Bazley against Temple for masses 3/2, 1 and 50 and charges −3/4, −1 and 2

In the 3D continuum (ħ = 1), three particles with masses 3/2, 1 and 50 and charges −3/4, −1 and 2 have
H = p₁²/3 + p₂²/2 + p₃²/100 + 3/(4r₁₂) − 3/(2r₁₃) − 2/r₂₃.
E is the bottom of the spectrum at zero total momentum.

Final and intermediate bounds are rounded outwards (lower ones down, upper ones up), with the masses around a fixed centre rounded up. Gaps come from the printed bounds.

1. Bazley's projection. Since p₃² = (p₁ + p₂)² = p₁²/10 − p₂²/9 + (10/9)(0.9p₁ + p₂)², the kinetic energy is at least that of masses 1.50 and 1.01 around a fixed centre. Without 3/(4r₁₂) the ground state is exp(−9r₁₃/4 − 2.02r₂₃), at −27/16 − 2.02 = −3.7075, and the next level is 81/64 higher. That alone gives E ≥ −3.7075. The bare ground state has ⟨r₁₂⟩ = 3/(9/2) + 3/4.04 − (3·(9/4)² + 7·(9/4)·2.02 + 3·2.02²)/(2·4.27³) ≤ 1.029, so by Cauchy–Schwarz 3/(4r₁₂) is at least (3/4)/1.029 times its projector. That lifts this one state and leaves the next level where it is.
E ≥ −3.7075 + min((3/4)/1.029, 81/64) ≥ −2.9787. It also shows that H's second level is at least −2.4419.

2. Unscreened exponents. For ψ = exp(−2.18r₁₃ − 1.96r₂₃),
Hψ/ψ = −538631/150000 − 23/(7500r₁₃) − 0.0008/r₂₃ + 3/(4r₁₂) − 0.085456·cos θ, with θ the angle at 3.
1/r₁₃ has mean and standard deviation 2.18, and 1/r₂₃ has 1.96; cos θ has mean 0 and variance 1/3. These are independent. Particle 2's cloud has the potential 1/r − (1.96 + 1/r)e^(−3.92r), and ⟨1/r₁₂²⟩ = ∫k dk/((1 + k²/19.0096)(1 + k²/15.3664))².
⟨1/r₁₂⟩ = 2.18·1.96·(2.18² + 3·2.18·1.96 + 1.96²)/4.14³ ≈ 1.289368
⟨1/r₁₂²⟩ = 2·4.2728²·8.594/0.9108² − 8·4.2728⁴·ln(2.18/1.96)/0.9108³ ≈ 2.838885, so Var(1/r₁₂) ≈ 1.1764
⟨1/(r₁₂r₁₃)⟩ = 2.18²·1.96·6.1/4.14² ≈ 3.315112, so their covariance is about 0.50429
⟨1/(r₁₂r₂₃)⟩ = 1.96²·2.18·6.32/4.14² ≈ 3.088055, so their covariance is about 0.56089
⟨cos θ/r₁₂⟩ = 4.2728²/4.14³ ≈ 0.25729
H's mean is −538631/150000 − (23/7500)·2.18 − 0.0008·1.96 + (3/4)·1.289368, between −2.6322 and −2.6321, so E ≤ −2.6321. Its variance, about ((23/7500)·2.18)² + (0.0008·1.96)² + 0.085456²/3 + (9/16)·1.1764 − 0.0046·0.50429 − 0.0012·0.56089 − 0.128184·0.25729, is at most 0.6283.
Temple's inequality, mean − variance/(second level − mean), gives E ≥ −2.6322 − 0.6283/(2.6321 − 2.4419) ≥ −5.9356.

3. Screened exponents. For ψ = exp(−1.9r₁₃ − 1.7r₂₃),
Hψ/ψ = −407/150 − 293/(1500r₁₃) − 0.266/r₂₃ + 3/(4r₁₂) − 0.0646·cos θ.
1/r₁₃ has mean and standard deviation 1.9, and 1/r₂₃ has 1.7.
⟨1/r₁₂⟩ = 1.9·1.7·(1.9² + 3·1.9·1.7 + 1.7²)/3.6³ ≈ 1.120835
⟨1/r₁₂²⟩ = 2·3.23²·6.5/0.72² − 8·3.23⁴·ln(1.9/1.7)/0.72³ ≈ 2.145362, so Var(1/r₁₂) ≈ 0.88909
⟨1/(r₁₂r₁₃)⟩ = 1.9²·1.7·5.3/3.6² ≈ 2.509730, so their covariance is about 0.38014
⟨1/(r₁₂r₂₃)⟩ = 1.7²·1.9·5.5/3.6² ≈ 2.330285, so their covariance is about 0.42487
⟨cos θ/r₁₂⟩ = 3.23²/3.6³ ≈ 0.22361
H's mean is −407/150 − (293/1500)·1.9 − 0.266·1.7 + (3/4)·1.120835, between −2.6961 and −2.6960, so E ≤ −2.6960. Its variance, about ((293/1500)·1.9)² + (0.266·1.7)² + 0.0646²/3 + (9/16)·0.88909 − 0.293·0.38014 − 0.399·0.42487 − 0.0969·0.22361, is at most 0.5412.
Temple's inequality gives E ≥ −2.6961 − 0.5412/(2.6960 − 2.4419) ≥ −4.8260.

4. Retuned exponents, aimed at Temple's bound. For ψ = exp(−1.98r₁₃ − 1.79r₂₃),
Hψ/ψ = −2.980095 − 0.1404/r₁₃ − 0.1742/r₂₃ + 3/(4r₁₂) − 0.070884·cos θ.
1/r₁₃ has mean and standard deviation 1.98, and 1/r₂₃ has 1.79.
⟨1/r₁₂⟩ = 1.98·1.79·(1.98² + 3·1.98·1.79 + 1.79²)/3.77³ ≈ 1.174536
⟨1/r₁₂²⟩ = 2·3.5442²·7.1245/0.7163² − 8·3.5442⁴·ln(1.98/1.79)/0.7163³ ≈ 2.355601, so Var(1/r₁₂) ≈ 0.97607
⟨1/(r₁₂r₁₃)⟩ = 1.98²·1.79·5.56/3.77² ≈ 2.745210, so their covariance is about 0.41963
⟨1/(r₁₂r₂₃)⟩ = 1.79²·1.98·5.75/3.77² ≈ 2.566589, so their covariance is about 0.46417
⟨cos θ/r₁₂⟩ = 3.5442²/3.77³ ≈ 0.23443
H's mean is −2.980095 − 0.1404·1.98 − 0.1742·1.79 + (3/4)·1.174536, between −2.6891 and −2.6890, so E ≤ −2.6890. Its variance, about (0.1404·1.98)² + (0.1742·1.79)² + 0.070884²/3 + (9/16)·0.97607 − 0.2106·0.41963 − 0.2613·0.46417 − 0.106326·0.23443, is at most 0.4907.
Temple's inequality gives E ≥ −2.6891 − 0.4907/(2.6890 − 2.4419) ≥ −4.6750.

Result: −2.9787 ≤ E ≤ −2.6960. Relative to the trial state's total binding, 2.6960, the gaps are 37.5% (no repulsion), 10.5% (Bazley), 120% (Temple, unscreened exponents), 79.0% (Temple, screened exponents) and 73.4% (Temple, retuned exponents). A large basis gives −2.7307 (uncertified), 0.248 above the lower bound and 0.0347 below the upper. By Eckart's inequality, the ground state's weight in exp(−1.9r₁₃ − 1.7r₂₃) is at least (2.6960 − 2.4419)/(2.9787 − 2.4419) ≥ 0.47.

Second case. Three particles with masses 3/2, 1 and 50 and charges −1, −1 and 3 have
H = p₁²/3 + p₂²/2 + p₃²/100 + 1/r₁₂ − 3/r₁₃ − 3/r₂₃.

1. Bazley's projection. Since p₃² = (p₁ + p₂)² = p₁²/3 − p₂²/2 + (3/2)((2/3)p₁ + p₂)², the kinetic energy is at least that of masses 1.49 and 1.02 around a fixed centre. Without 1/r₁₂ the ground state is exp(−4.47r₁₃ − 3.06r₂₃), at −6.705 − 4.59 = −11.295, and the next level is 3.4425 higher. That alone gives E ≥ −11.295. The bare ground state has ⟨r₁₂⟩ = 3/8.94 + 3/6.12 − (3·4.47² + 7·4.47·3.06 + 3·3.06²)/(2·7.53³) ≤ 0.6106, so by Cauchy–Schwarz 1/r₁₂ is at least 1/0.6106 times its projector.
E ≥ −11.295 + min(1/0.6106, 3.4425) ≥ −9.658. It also shows that H's second level is at least −7.853.

2. Unscreened exponents. For ψ = exp(−4.37r₁₃ − 2.94r₂₃),
Hψ/ψ = −6578903/600000 + 11/(15000r₁₃) − 0.0012/r₂₃ + 1/r₁₂ − 0.256956·cos θ, with θ the angle at 3.
1/r₁₃ has mean and standard deviation 4.37, and 1/r₂₃ has 2.94; cos θ has mean 0 and variance 1/3. These are independent. Particle 2's cloud has the potential 1/r − (2.94 + 1/r)e^(−5.88r), and ⟨1/r₁₂²⟩ = ∫k dk/((1 + k²/76.3876)(1 + k²/34.5744))².
⟨1/r₁₂⟩ = 4.37·2.94·(4.37² + 3·4.37·2.94 + 2.94²)/7.31³ ≈ 2.18014
⟨1/r₁₂²⟩ = 2·12.8478²·27.7405/10.4533² − 8·12.8478⁴·ln(4.37/2.94)/10.4533³ ≈ 8.17403, so Var(1/r₁₂) ≈ 3.4210
⟨1/(r₁₂r₁₃)⟩ = 4.37²·2.94·10.25/7.31² ≈ 10.7696, so their covariance is about 1.2424
⟨1/(r₁₂r₂₃)⟩ = 2.94²·4.37·11.68/7.31² ≈ 8.25628, so their covariance is about 1.8467
⟨cos θ/r₁₂⟩ = 12.8478²/7.31³ ≈ 0.42258
H's mean is −6578903/600000 + (11/15000)·4.37 − 0.0012·2.94 + 2.18014, between −8.786 and −8.785, so E ≤ −8.785. Its variance, about ((11/15000)·4.37)² + (0.0012·2.94)² + 0.256956²/3 + 3.4210 + (11/7500)·1.2424 − 0.0024·1.8467 − 0.513912·0.42258, is at most 3.224.
Temple's inequality, mean − variance/(second level − mean), gives E ≥ −8.786 − 3.224/(8.785 − 7.853) ≥ −12.246.

3. Screened exponents. For ψ = exp(−4.2r₁₃ − 2.4r₂₃),
Hψ/ψ = −8.994 − 0.116/r₁₃ − 0.552/r₂₃ + 1/r₁₂ − 0.2016·cos θ.
1/r₁₃ has mean and standard deviation 4.2, and 1/r₂₃ has 2.4.
⟨1/r₁₂⟩ = 4.2·2.4·(4.2² + 3·4.2·2.4 + 2.4²)/6.6³ ≈ 1.880691
⟨1/r₁₂²⟩ = 2·10.08²·23.4/11.88² − 8·10.08⁴·ln(4.2/2.4)/11.88³ ≈ 6.126625, so Var(1/r₁₂) ≈ 2.5896
⟨1/(r₁₂r₁₃)⟩ = 4.2²·2.4·9/6.6² ≈ 8.747107, so their covariance is about 0.84820
⟨1/(r₁₂r₂₃)⟩ = 2.4²·4.2·10.8/6.6² ≈ 5.998017, so their covariance is about 1.4844
⟨cos θ/r₁₂⟩ = 10.08²/6.6³ ≈ 0.35342
H's mean is −8.994 − 0.116·4.2 − 0.552·2.4 + 1.880691, between −8.926 and −8.925, so E ≤ −8.925. Its variance, about (0.116·4.2)² + (0.552·2.4)² + 0.2016²/3 + 2.5896 − 0.232·0.84820 − 1.104·1.4844 − 0.4032·0.35342, is at most 2.618.
Temple's inequality gives E ≥ −8.926 − 2.618/(8.925 − 7.853) ≥ −11.369.

4. Retuned exponents, aimed at Temple's bound. For ψ = exp(−4.27r₁₃ − 2.6r₂₃),
Hψ/ψ = −29122687/3000000 − 1019/(15000r₁₃) − 0.348/r₂₃ + 1/r₁₂ − 0.22204·cos θ.
1/r₁₃ has mean and standard deviation 4.27, and 1/r₂₃ has 2.6.
⟨1/r₁₂⟩ = 4.27·2.6·(4.27² + 3·4.27·2.6 + 2.6²)/6.87³ ≈ 1.99614
⟨1/r₁₂²⟩ = 2·11.102²·24.9929/11.4729² − 8·11.102⁴·ln(4.27/2.6)/11.4729³ ≈ 6.88097, so Var(1/r₁₂) ≈ 2.8964
⟨1/(r₁₂r₁₃)⟩ = 4.27²·2.6·9.47/6.87² ≈ 9.51186, so their covariance is about 0.98834
⟨1/(r₁₂r₂₃)⟩ = 2.6²·4.27·11.14/6.87² ≈ 6.81312, so their covariance is about 1.6232
⟨cos θ/r₁₂⟩ = 11.102²/6.87³ ≈ 0.38013
H's mean is −29122687/3000000 − (1019/15000)·4.27 − 0.348·2.6 + 1.99614, between −8.907 and −8.906, so E ≤ −8.906. Its variance, about ((1019/15000)·4.27)² + (0.348·2.6)² + 0.22204²/3 + 2.8964 − (1019/7500)·0.98834 − 0.696·1.6232 − 0.44408·0.38013, is at most 2.383.
Temple's inequality gives E ≥ −8.907 − 2.383/(8.906 − 7.853) ≥ −11.171.

Result: −9.658 ≤ E ≤ −8.925. Relative to the trial state's total binding, 8.925, the gaps are 26.6% (no repulsion), 8.2% (Bazley), 37.2% (Temple, unscreened exponents), 27.4% (Temple, screened exponents) and 25.2% (Temple, retuned exponents). A large basis gives −8.975 (uncertified). By Eckart's inequality, the ground state's weight in exp(−4.2r₁₃ − 2.4r₂₃) is at least (8.925 − 7.853)/(9.658 − 7.853) ≥ 0.59.